A lower bound from overlapping impurity models for the Petersen graph in the Hubbard model

The 10 sites have one orbital each, and the 15 bonds are 1–2–3–4–5, 1–5, 1–6, 2–7, 3–8, 4–9, 5–10, 6–8, 6–9, 7–9, 7–10 and 8–10. The Hamiltonian is H = −t Σ hᵢⱼ + U Σ nᵢ↑nᵢ↓, where hᵢⱼ = Σσ (c†ᵢσ cⱼσ + h.c.) hops along a bond. Here t = 1 and U = 3, so energies are in units of t.

We bound E₀, the lowest energy of this finite lattice model with five electrons, by writing H as small impurity models plus free electrons.

Bounds are rounded outwards (lower ones down, upper ones up, after a tiny safety margin that can shift even round values). Gaps and their percentages come from the printed numbers.

The one-electron levels are −3, −1 (five times) and 2 (four times), so five free electrons leave an open shell, with three in the five orbitals at −1. The best determinant found, with Sᶻ = 3/2, gives −7.951 and a Lanczos vector of spin 3/2 over 5400 determinants gives E₀ ≤ −8.212. The difference, 0.261, serves as the correlation energy.

Let P be the spin-summed density matrix of free electrons at a temperature τ. For τ = 2, the best of seven tried for single sites, the chemical potential is −2.56 and the occupations, each rounded from its full value, are 1.11, 0.63 (×5) and 0.19 (×4). In P, site i is tied to just one other orbital, its bath fᵢ ∝ Σ Pᵢⱼcⱼ over j ≠ i. Since 3n↑n↓ = 1.5(n − 1)² + 1.5(n − 1), we take from H, for each site, the two-orbital piece 1.5(nᵢ − 1)² − vΣσ(c†ᵢσfᵢσ + h.c.) + a(nᵢ − 1) + b(Σσ f†ᵢσfᵢσ − 1), with fᵢ normalized. What remains has no interaction, and the lowest energies of all the parts add up to a lower bound, although the fᵢ overlap. A piece's lowest energy is taken over all electron numbers. Below, fᵢ is row i of 100P, rounded and without its smallest entries, for the first of the equivalent sites; v, a and b are tuned; and the slack is the piece's mean in the symmetry-averaged trial state less its bound.

sites | fᵢ ∝ | v | a | b | energy ≥ | slack
1, 2, 3, 4, 5, 6, 7, 8, 9, 10 | 17c₂ + 17c₅ + 17c₆ + 2c₃ + 2c₄ + 2c₇ + 2c₈ + 2c₉ + 2c₁₀ | 0 | 1.5 | 0 | −0.0001 | 0.047

The 10 pieces add up to at least −0.001. H's one-body matrix less theirs has eigenvalues e = −4.500, −2.500 (five times) and 0.500 (four times), and the remainder is Σ e(n − 1) over those orbitals, plus (U/2)(5 − 10) = −7.5. With 5 electrons Σ e(n − 1) is at least −1.501, so E₀ ≥ −7.5 − 1.501 − 0.001 = −9.002. The 10 pieces' slacks add up to 0.470, which is 59% of the 0.79 between this and the upper bound.

With P unrounded, τ sets how far the baths reach. A piece can also be a bond with its baths (orthogonalized to it and each other), any one-body terms and tuned shares of U. Each bound is found and verified in about 0.07 s for sites and 0.1 s for bonds, and gaps are shares of the correlation energy.

τ | neighbours' share of Σ Pᵢⱼ², i ≠ j | E₀ ≥ from 10 sites | gap | E₀ ≥ from 15 bonds | gap
0.1 | 82% | −9.001 | 302% | −8.808 | 228%
0.2 | 82% | −9.001 | 302% | −8.808 | 228%
0.3 | 82% | −9.001 | 302% | −8.810 | 229%
0.5 | 84% | −9.001 | 302% | −8.837 | 239%
0.7 | 88% | −9.001 | 302% | −8.882 | 257%
1 | 92% | −9.001 | 302% | −8.934 | 277%
2 | 98% | −9.001 | 302% | −8.977 | 293%

At τ = 0.1, the 30 connected triples with their baths (up to six orbitals, 3.0 s) give E₀ ≥ −8.564, a gap of 135%. Without baths, the bounds and gaps are −9.001 (302%) for sites, −9.002 (303%) for bonds, −9.001 (302%) for triples and −9.001 (302%) for connected sets of four. At best, −8.564 ≤ E₀ ≤ −8.212. At other U, the best of those temperatures give:

U | best determinant | E₀ ≤ | τ | E₀ ≥ from sites | gap | τ | E₀ ≥ from bonds | gap
0.5 | −8.8031 | −8.8133 | 2 | −9.0004 | 1834% | 0.1 | −8.9595 | 1433%
1 | −8.6131 | −8.6523 | 2 | −9.0005 | 888% | 0.1 | −8.9234 | 692%
2 | −8.258 | −8.397 | 2 | −9.001 | 435% | 0.1 | −8.861 | 334%
4 | −7.706 | −8.077 | 2 | −9.001 | 249% | 0.1 | −8.763 | 185%
8 | −7.202 | −7.792 | 2 | −9.001 | 205% | 0.1 | −8.678 | 150%